Grand potential of free fermions on the body-centred cubic lattice with two types of bond at T = 1

The infinite body-centred cubic lattice has a site at each integer (r₁,r₂,r₃). Sites that differ by (1,0,0), (0,1,0) or (0,0,1) share a bond of type 1, and those that differ by (1,1,1) share a bond of type 2. Spinless fermions hop with the one-particle matrix h, whose elements are −1 on type 1 and −2 on type 2, at zero chemical potential. With Boltzmann's constant 1, bound W = −T ln 2 − Ω, where Ω is the grand potential per site.

Bounds are rounded outwards (lower ones down, upper ones up), and the gaps between them come from the printed numbers.

Over h's eigenvalues ε, Ω = ⟨ε⟩/2 − T⟨ln 2cosh(ε/2T)⟩. So W is the mean of g(x) = ln cosh((1/2)√x) over the spectrum of x = h². As a sum of T ln(1 + x/ν²) over Matsubara frequencies ν, g has derivatives of alternating sign. The largest absolute row sum of h is 10, so x ≤ 100.

Summing the squares in a row of hᵏ gives the diagonal of h²ᵏ.
h²: 2×2² + 6×1² = 14; h⁴: 14² + 6×6² + 8×4² + 6×2² + 6×1² = 570; h⁶: 2×66² + 6×51² + 6×24² + 12×15² + 12×12² + 2×8² + 6×6² + 12×3² + 6×1² = 32660.

For k = 0, 1, …, the moments mₖ = ⟨xᵏ⟩ begin 1, 14, 570, 32660, 2179450, 158552604, 12196771356, 975674820120. The means of (100 − x)xᵏ begin 86, 830, 24340, 1086550, 59392396, 3658489044.

A Gauss, Radau or Lobatto rule replaces the spectrum by a few weighted nodes with the same moments up to order K, fixing none, one or both ends of x's range as nodes. The others are the roots of a polynomial that is orthogonal under the weight which vanishes at those ends. The rule integrates a Hermite interpolant of g, whose remainder has one sign, so rules with a node at 0 give lower bounds and the others upper bounds.
K = 1: Lobatto gives (43/50) g(0) + (7/50) g(100), so W ≥ 0.602.
   Gauss gives g(14), so W ≤ 1.202.
K = 2: Radau gives (187/285) g(0) + (98/285) g(285/7), so W ≥ 0.859.
   Radau gives 0.95187 g(415/43) + (187/3885) g(100) ≈ 0.8604 + 0.2073, so W ≤ 1.068.
K = 3: Lobatto gives 0.5770 g(0) + 0.40047 g(2434/83) + 0.02256 g(100) ≈ 0 + 0.8085 + 0.0972, so W ≥ 0.905.
   Gauss, from the roots of 187x² − 12340x + 66170, gives 0.85036 g(5.8875) + 0.14964 g(60.102) ≈ 0.5142 + 0.4764, so W ≤ 0.991.
K = 4: Radau, from the roots of 6617x² − 594805x + 8780545, gives 0.4812 g(0) + 0.43640 g(18.618) + 0.08243 g(71.27) ≈ 0 + 0.6448 + 0.2908, so W ≥ 0.935.
   Radau, from the roots of 70217x² − 3662055x + 15470045, gives 0.7964 g(4.637) + 0.1916 g(47.52) + 0.01202 g(100) ≈ 0.393 + 0.528 + 0.052, so W ≤ 0.973.

Gaps are relative to the last row's midpoint, W ≈ 0.954, and some odd K are skipped.
K | W ≥ | W ≤ | gap/W
5 | 0.944 | 0.962 | 1.9%
6 | 0.9500 | 0.9579 | 0.83%
7 | 0.9520 | 0.9558 | 0.40%
8 | 0.9531 | 0.9550 | 0.20%
10 | 0.95384 | 0.95428 | 0.046%
12 | 0.95400 | 0.95412 | 0.013%
14 | 0.954044 | 0.954072 | 0.0029%
These rules and 14 exact moments took 0.1 s. The high-temperature series begins 7/4 − 95/32 + 1633/144 − 529295/9216 ≈ −47.31, with growing terms. Over a range of T, K = 8 gives:
T | W ≥ | W ≤
4 | 0.399606 | 0.399607
2 | 0.669390 | 0.669404
1 | 0.9531 | 0.9550
1/2 | 1.167 | 1.189
1/4 | 1.288 | 1.346

The derivatives of ½√x tanh(√x/2T) and of √x alternate too. At K = 14, the first gives the energy −1.33312 ≤ ⟨H − μN⟩ ≤ −1.33285 per site, hence for the entropy s = (⟨H − μN⟩ − Ω)/T, 0.31407 ≤ s ≤ 0.31437. The second gives −1.499 ≤ Ω ≤ −1.455 at T = 0.